From DQ towards DQG, one inequality at a time: boron trifluoride (BF₃) with B–F1 at 2.6 Å, (8e, 8o)

The model geometry is planar D3h, with these bond lengths in Å: each B–F 1.31. From there B–F1 is set to 2.6 Å, the pieces moving rigidly. H is the Coulomb Hamiltonian of 8 electrons in the 8 natural orbitals of a ¹A₁ CASSCF/STO-3G solution, with 12 inner orbitals (6 a₁, 2 b₁, 4 b₂) kept full. This finite model is defined by its integrals in double precision, and its lower bounds say nothing about the continuum.

Orbitals (C2v labels; main atomic weights):
1 (a₁): σ(B–F2, B–F3); F2/F3 2p 72%, B 2s 24%
2 (a₂): nonbonding π; F2/F3 2p 100%
3 (b₂): σ(B–F2, B–F3); F2/F3 2p 76%, B 2p 22%
4 (a₁): σ(B–F1); F1 2p 54%, B 2p 24%
5 (a₁): σ*(B–F1); F1 2p 46%, B 2p 26%
6 (b₁): π*(B–F2, B–F3); B 2p 81%, F2/F3 2p 19%
7 (a₁): σ*(B–F2, B–F3); B 2p 36%, B 2s 34%
8 (b₂): σ*(B–F2, B–F3); B 2p 70%, F2/F3 2p 18%

The determinant Φ with occupations |22220000⟩ lies at −318.2861 hartree. E is H's lowest singlet eigenvalue, in millihartree (mEh) from there, and −E will be called the correlation energy. Starting from the DQ lower bound, how much does each short violated inequality of type G buy?

Energy bounds are rounded outwards (lower ones down, upper ones up). The gaps and percentages that follow come from the printed numbers.

⟨H⟩ is linear in the one- and two-electron density matrices (the moments), so its minimum under conditions that every state obeys is a lower bound, here certified in interval arithmetic. The minimizing moments are called the optimum. With annihilators a, occupations n = a†a and their total N, ⟨B†B⟩ ≥ 0 for any linear combination B of monomials aa (D), a†a† (Q) or a†a (G). The moments are spin-invariant, and obey the sum rules ⟨X(N − 8)⟩ = ⟨XS_z⟩ = 0 for X = 1 or a†a.

Full CI (480 ¹A₁ functions) gives a state Ψ with the leading weights |22220000⟩ 0.664, |22202000⟩ 0.311, |21120110⟩ 0.0034, |12120011⟩ 0.0023, |20220200⟩ 0.0021, |21102110⟩ 0.0016 and occupations 1.987, 1.984, 1.982, 1.360, 0.638, 0.019, 0.017, 0.013. Ψ proves E ≤ −235.36 and is numerically exact, so a lower bound's gap to that is its own slack. DQ gives E ≥ −484.5, a gap of 106% of the correlation energy, and DQG gives E ≥ −246.67 (4.8%, in 0.1 s). Each step below finds a few monomials that expose a violation in the last optimum, imposes the condition on all their combinations (a small block of its matrix), and minimizes again. Progress is given as a share of the way from DQ to DQG. Moments are uncertified, and those of the DQ optimum include the occupations 1.706, 1.700, 1.671, 1.032, 1.007, 0.384, 0.306, 0.194.

Step 1. The optimum violates G on orbitals 2 [nonbonding π] and 6 [π*(B–F2, B–F3)]. For B = a†₂↑a₆↑, B†B = (1−n₂↑)n₆↑ = n₆↑ − n₂↑n₆↑ has the mean 0.008 in Ψ, but −0.146 in that optimum. Then E ≥ −476.4, up by 8.1, and 3.4% of the way.

Step 2. The optimum violates G on orbitals 4 [σ(B–F1)], 5 [σ*(B–F1)] and 6 [π*(B–F2, B–F3)]. Take B₁ = a†₅↑a₆↓ and B₂ = a†₄↑a₆↓.
rounded mean of | Ψ | after step 1
B₁†B₁ = (1−n₅↑)n₆↓ = n₆↓ − n₅↑n₆↓ | 0.006 | 0.038
B₂†B₂ = (1−n₄↑)n₆↓ = n₆↓ − n₄↑n₆↓ | 0.004 | 0.009
B₁†B₂ = −n₆↓a†₄↑a₅↑ | 0.000 | 0.166
In the last column the cross term's size exceeds the Cauchy–Schwarz limit √(0.038×0.009) = 0.018. For B = B₁ − B₂, ⟨B†B⟩ = 0.038 + 0.009 − 2×0.166 = −0.285, against 0.010 in Ψ. Then E ≥ −469.1, up by 7.3, and 6.5% of the way.

Step 3. The optimum violates G on orbitals 1 [σ(B–F2, B–F3)], 4 [σ(B–F1)], 5 [σ*(B–F1)] and 7 [σ*(B–F2, B–F3)]. Take B₁ = a†₄↑a₁↓ and B₂ = a†₅↑a₇↓.
rounded mean of | Ψ | after step 2
B₁†B₁ = n₁↓(1−n₄↑) = n₁↓ − n₁↓n₄↑ | 0.317 | 0.357
B₂†B₂ = (1−n₅↑)n₇↓ = n₇↓ − n₅↑n₇↓ | 0.006 | −0.035
B₁†B₂ = a†₁↓a₄↑a†₅↑a₇↓ = a†₁↓a†₅↑a₇↓a₄↑ | −0.003 | 0.199
The last column's −0.035 for B₂ is already impossible, and the cross term makes it worse. For B = B₁ − 2B₂, ⟨B†B⟩ = 0.357 − 4×0.035 − 4×0.199 = −0.579, against 0.353 in Ψ. Then E ≥ −466.0, up by 3.1, and 7.8% of the way.

Step 4. The optimum violates G on orbitals 4 [σ(B–F1)] and 7 [σ*(B–F2, B–F3)]. For B = a†₄↑a₇↓, B†B = (1−n₄↑)n₇↓ = n₇↓ − n₄↑n₇↓ has the mean 0.003 in Ψ, but −0.171 in that optimum. Then E ≥ −455.0, up by 11.0, and 12% of the way.

Step 5. The optimum violates G on orbitals 2 [nonbonding π], 3 [σ(B–F2, B–F3)], 6 [π*(B–F2, B–F3)] and 7 [σ*(B–F2, B–F3)]. Take B₁ = a†₇↑a₃↑ and B₂ = a†₂↑a₆↑.
rounded mean of | Ψ | after step 4
B₁†B₁ = n₃↑(1−n₇↑) = n₃↑ − n₃↑n₇↑ | 0.988 | 0.854
B₂†B₂ = (1−n₂↑)n₆↑ = n₆↑ − n₂↑n₆↑ | 0.008 | 0.000
B₁†B₂ = a†₃↑a₇↑a†₂↑a₆↑ = a†₂↑a†₃↑a₇↑a₆↑ | −0.033 | −0.249
In the last column B₂ has a mean square of about zero, which by Cauchy–Schwarz leaves no room for such a cross term. For B = B₁ + 3B₂, ⟨B†B⟩ = 0.854 + 9×0.000 − 6×0.249 = −0.640, against 0.862 in Ψ. Then E ≥ −449.4, up by 5.6, and 15% of the way.

Step 6. The optimum violates G on orbitals 2 [nonbonding π] and 5 [σ*(B–F1)]. For B = a†₂↑a₅↓, B†B = (1−n₂↑)n₅↓ = n₅↓ − n₂↑n₅↓ has the mean 0.003 in Ψ, but −0.059 in that optimum. Then E ≥ −449.1, up by 0.3, and 15% of the way.

Step 7. The optimum violates G on orbitals 1, 3 [σ(B–F2, B–F3)], 5 [σ*(B–F1)] and 8 [σ*(B–F2, B–F3)]. Take B₁ = a†₅↓a₈↓ and B₂ = a†₁↑a₃↑.
rounded mean of | Ψ | after step 6
B₁†B₁ = (1−n₅↓)n₈↓ = n₈↓ − n₅↓n₈↓ | 0.005 | 0.029
B₂†B₂ = (1−n₁↑)n₃↑ = n₃↑ − n₁↑n₃↑ | 0.006 | 0.021
B₁†B₂ = a†₈↓a₅↓a†₁↑a₃↑ = a†₁↑a†₈↓a₅↓a₃↑ | −0.001 | −0.086
In the last column the cross term's size exceeds the Cauchy–Schwarz limit √(0.029×0.021) = 0.025. For B = B₁ + B₂, ⟨B†B⟩ = 0.029 + 0.021 − 2×0.086 = −0.122, against 0.009 in Ψ. Then E ≥ −447.0, up by 2.1, and 16% of the way.

Step 8. The optimum violates G on orbitals 4 [σ(B–F1)], 5 [σ*(B–F1)] and 7 [σ*(B–F2, B–F3)]. Take B₁ = a†₅↑a₇↓ and B₂ = a†₄↑a₇↓.
rounded mean of | Ψ | after step 7
B₁†B₁ = (1−n₅↑)n₇↓ = n₇↓ − n₅↑n₇↓ | 0.006 | 0.010
B₂†B₂ = (1−n₄↑)n₇↓ = n₇↓ − n₄↑n₇↓ | 0.003 | 0.000
B₁†B₂ = −n₇↓a†₄↑a₅↑ | 0.000 | 0.042
In the last column B₂ has a mean square of about zero, which by Cauchy–Schwarz leaves no room for such a cross term. For B = B₁ − B₂, ⟨B†B⟩ = 0.010 + 0.000 − 2×0.042 = −0.074, against 0.009 in Ψ. Then E ≥ −446.5, up by 0.5, and 16% of the way.

Step 9. The optimum violates G on orbitals 2 [nonbonding π], 4 [σ(B–F1)] and 5 [σ*(B–F1)]. Take B₁ = a†₂↑a₄↑ and B₂ = a†₂↓a₅↓.
rounded mean of | Ψ | after step 8
B₁†B₁ = (1−n₂↑)n₄↑ = n₄↑ − n₂↑n₄↑ | 0.005 | 0.058
B₂†B₂ = (1−n₂↓)n₅↓ = n₅↓ − n₂↓n₅↓ | 0.003 | 0.047
B₁†B₂ = a†₄↑a₂↑a†₂↓a₅↓ = −a†₂↓a†₄↑a₅↓a₂↑ | 0.000 | −0.090
In the last column the cross term's size exceeds the Cauchy–Schwarz limit √(0.058×0.047) = 0.052. For B = B₁ + B₂, ⟨B†B⟩ = 0.058 + 0.047 − 2×0.090 = −0.075, against 0.008 in Ψ. Then E ≥ −446.3, up by 0.2, and 16% of the way.

Step 10. The optimum violates G on orbitals 2 [nonbonding π], 3 [σ(B–F2, B–F3)], 6 [π*(B–F2, B–F3)] and 7 [σ*(B–F2, B–F3)]. Take B₁ = a†₇↑a₃↑, B₂ = a†₂↑a₆↑ and B₃ = a†₂↓a₆↓.
rounded mean of | Ψ | after step 9
B₁†B₁ = n₃↑(1−n₇↑) = n₃↑ − n₃↑n₇↑ | 0.988 | 0.869
B₂†B₂ = (1−n₂↑)n₆↑ = n₆↑ − n₂↑n₆↑ | 0.008 | 0.064
B₃†B₃ = (1−n₂↓)n₆↓ = n₆↓ − n₂↓n₆↓ | 0.008 | 0.064
B₁†B₂ = a†₃↑a₇↑a†₂↑a₆↑ = a†₂↑a†₃↑a₇↑a₆↑ | −0.033 | −0.236
B₁†B₃ = a†₃↑a₇↑a†₂↓a₆↓ = a†₂↓a†₃↑a₇↑a₆↓ | −0.038 | −0.200
B₂†B₃ = a†₆↑a₂↑a†₂↓a₆↓ = −a†₂↓a†₆↑a₆↓a₂↑ | 0.005 | −0.022
For B = B₁ + 2B₂ + 2B₃, the last column gives ⟨B†B⟩ = 0.869 + 4×0.064 + 4×0.064 − 4×0.236 − 4×0.200 − 8×0.022 = −0.539, against 0.808 in Ψ. Then E ≥ −441.7, up by 4.6, and 18% of the way.

Some later steps, taken in the same way:
step | type | the block's lowest eigenvalue | E ≥ | of the way | gap over −E
15 | G | −0.024 | −435.0 | 21% | 85%
20 | G | −0.020 | −431.7 | 22% | 83%
30 | G | −0.011 | −419.0 | 28% | 78%
40 | G | −0.012 | −413.4 | 30% | 76%

At step 10, withdrawing the block of step 1, 2, 3, 4, 5, 6, 7, 8, 9 or 10 would cost under 0.1, 4.3, 4.5, under 0.1, under 0.1, 1.2, 1.3, 1.0, 0.5 or 4.6 mEh. After step 40, the whole matrix still has an eigenvalue of −0.49 in G.